Ground-state conditions on ⟨X⟩ for the transverse-field Ising antiferromagnet on the martini lattice with centred triangles, J = (1, 1, 1), h = 3

Spins 1/2 with Pauli matrices X, Y, Z sit on the infinite martini lattice with centred triangles. Its 2D cell has five sites (A1 to A3, B, C), and B(0,−1) is B shifted by (0,−1) cells. Each cell's nine bonds form three symmetry classes:
class 1, J₁ = 1: A1–A2, A1–A3, A2–A3 (making triangles)
class 2, J₂ = 1: A1–B(0,−1), A2–B, A3–B(−1,0) (making three-arm stars)
class 3, J₃ = 1: A1–C, A2–C, A3–C (spokes, making three-arm stars)
H = Σ J ZᵢZⱼ − h Σ Xᵢ counts each bond once, with h = 3. Bound x(B), the mean of ⟨X⟩ over the B sites, from both sides, for every periodic state that has the least energy per site, e.

Bounds and ranges are rounded outwards (lower ends down, upper ends up). Widths and percentages come from the printed numbers.

Let z₁, z₂, z₃ be the means of ⟨ZZ⟩ over each class and x(A), x(B), x(C) those of ⟨X⟩ over each letter's sites. Then e = 0.6 z₁ + 0.6 z₂ + 0.6 z₃ − 1.8 x(A) − 0.6 x(B) − 0.6 x(C). A ground state is stationary, ⟨[H, O]⟩ = 0 for any local O. It is also stable, ⟨P†[H, P]⟩ ≥ 0, as no local operator P can lower its energy (Bratteli–Kishimoto–Robinson). Both conditions are linear in the state, so they survive averaging over symmetries.

Call B site 0 and its neighbours A2, A1(0,1), A3(1,0) sites 1 to 3. Then
  [H, Z₀]/2i = 3Y₀
  [H, Y₀]/2i = −3Z₀ − X₀Z₁ − X₀Z₂ − X₀Z₃
For P = aZ₀ + ibY₀, stability reads a²(3x(B)) + 2ab(3) + b²(3x(B) − 3z₂) ≥ 0 for all real a and b. So x(B) > 0 and, since |⟨ZZ⟩| ≤ 1, the determinant gives 3x(B)² + 3x(B) ≥ 3. That alone proves x(B) ≥ 0.618.
Stationarity of Y₀Z₁, with equivalent strings merged, is
  −x(B) + 3⟨Y₀Y₁⟩ − 3z₂ − 2⟨X₀Z₁Z₂⟩ = 0.

Any state bounds e from above. These repeat a unit along the given cell vectors, perhaps with commuting or disjoint gates on top, so that interval arithmetic can evaluate them on the infinite lattice.
optimized unit | repeated by | e ≤
five unentangled spins | (1,0) (0,1) | −3 + 10⁻⁶
five spins with 9 commuting gates exp(−iθSᶻSᶻ), one a bond, in local axes | (1,0) (0,1) | −3.1213
one 16-site and one 4-site cluster | (2,0) (0,2) | −3.1041
one 15-site and one 5-site cluster joined by two 4-site and two 3-site gates | (2,−2) (1,1) | −3.1247

The matrix ⟨P†Q⟩ over any list of operators is positive semidefinite in every state. A ground state averaged over symmetries keeps its energy, so entries can be equated under translations and 6 point operations, and many vanish or coincide by spin symmetries and time reversal. Optimizing over the remaining entries, or moments, is a semidefinite program, whose dual certificate is verified in interval arithmetic. Lists are centred on A1, B and C, with 1 included, and reach is the sum of an operator's sites' distances from the centre, in bonds. This positivity uses X, Y, Z to reach 3 (57+57+39); H's own bond strings to reach 5 (21+27+15); other Pauli strings on bonds to reach 2 (56+24+48); products of spins two steps apart to reach 2 (63+108+27). Stability uses X, Y, Z to reach 2 (27+39+21); bond strings to reach 2 (63+27+54). The equations come from those short products O of two listed operators whose commutator needs no new moment. Each row minimizes and maximizes x(B), and also e where no trial energy is assumed.
row | constraints | moments | equations | x(B) | width, of the possible 2 | e | seconds for x(B)
1 | positivity, and e at most the unentangled state's | 1169 | 0 | 0.688 to 1.000 | 16% | ≥ −3.1261 | 3
2 | positivity, and e at most the best trial state's | 1169 | 0 | 0.941 to 0.969 | 1.4% | ≥ −3.1261 | 3
3 | positivity and stationarity, with no trial state | 1169 | 46 | −0.988 to 0.988 | 99% | −3.1261 to 3.1990 | 2
4 | row 3, and stability for P on one site | 1169 | 46 | 0.889 to 0.961 | 3.6% | −3.1261 to −3.0064 | 2
5 | row 3, and stability for sums of one-site operators | 1185 | 56 | 0.947 to 0.958 | 0.55% | −3.1261 to −3.1138 | 3
6 | row 5, with bond strings in those sums | 1455 | 161 | 0.955 to 0.957 | 0.10% | −3.1261 to −3.1256 | 6
7 | row 6 without stationarity | 1455 | 0 | 0.954 to 0.958 | 0.20% | −3.1261 to −3.1255 | 5
8 | row 6, and e at most the best trial state's | 1455 | 161 | 0.955 to 0.957 | 0.10% | ≥ −3.1261 | 7
9 | row 8 with longer lists | 3513 | 384 | 0.956 to 0.957 | 0.050% | ≥ −3.1260 | 80

Row 9 takes other Pauli strings on bonds to reach 4 (88+168+72); three-spin products to reach 2 (162+81+81) for positivity and X, Y, Z to reach 3 (57+57+39) for stability. The trial energy alone (row 2) leaves a window of 0.028, stability and stationarity alone (row 6) leave 0.002, and together (row 8) they leave 0.002. With no wavefunction at all, the conditions prove e ≤ −3.1256, which beats every trial state here.

The rows' certificates aren't printed. Row 9 gives the best lower bound on e, and row 6 the best upper one. So −3.1260 ≤ e ≤ −3.1256. Diagonalizing 10 sites with periods (1,0) (1,−2) gives an uncertified −3.1209, which the upper bound rules out for the infinite lattice.
The result is 0.956 ≤ x(B) ≤ 0.957, from row 9. The unentangled state has 1.000, which is ruled out, and the best trial state has 0.958, which is ruled out. Row 8 also bounds other symmetry-averaged means:
mean | proved range
z₁ | −0.111 to −0.109
z₂ | −0.175 to −0.172
z₃ | −0.109 to −0.108
ZZ on A1–A2(0,−1) (2 steps apart) | 0.042 to 0.047
ZZ on A1–B (2 steps apart) | 0.025 to 0.030
ZZ on A1–C(0,−1) (3 steps apart) | −0.010 to −0.005

At other fields, row 6 needs no trial state to give:
h | x(B) | e | width of e's range, relative to its lower end
1 | 0.444 to 0.691 | −1.3372 to −1.2643 | 5.5%
2 | 0.889 to 0.903 | −2.1791 to −2.1757 | 0.16%
4 | 0.975 to 0.976 | −4.0980 to −4.0977 | 0.0073%
5 | 0.984 to 0.985 | −5.0802 to −5.0801 | 0.0020%
7 | 0.992 to 0.993 | −7.0591 to −7.0589 | 0.0028%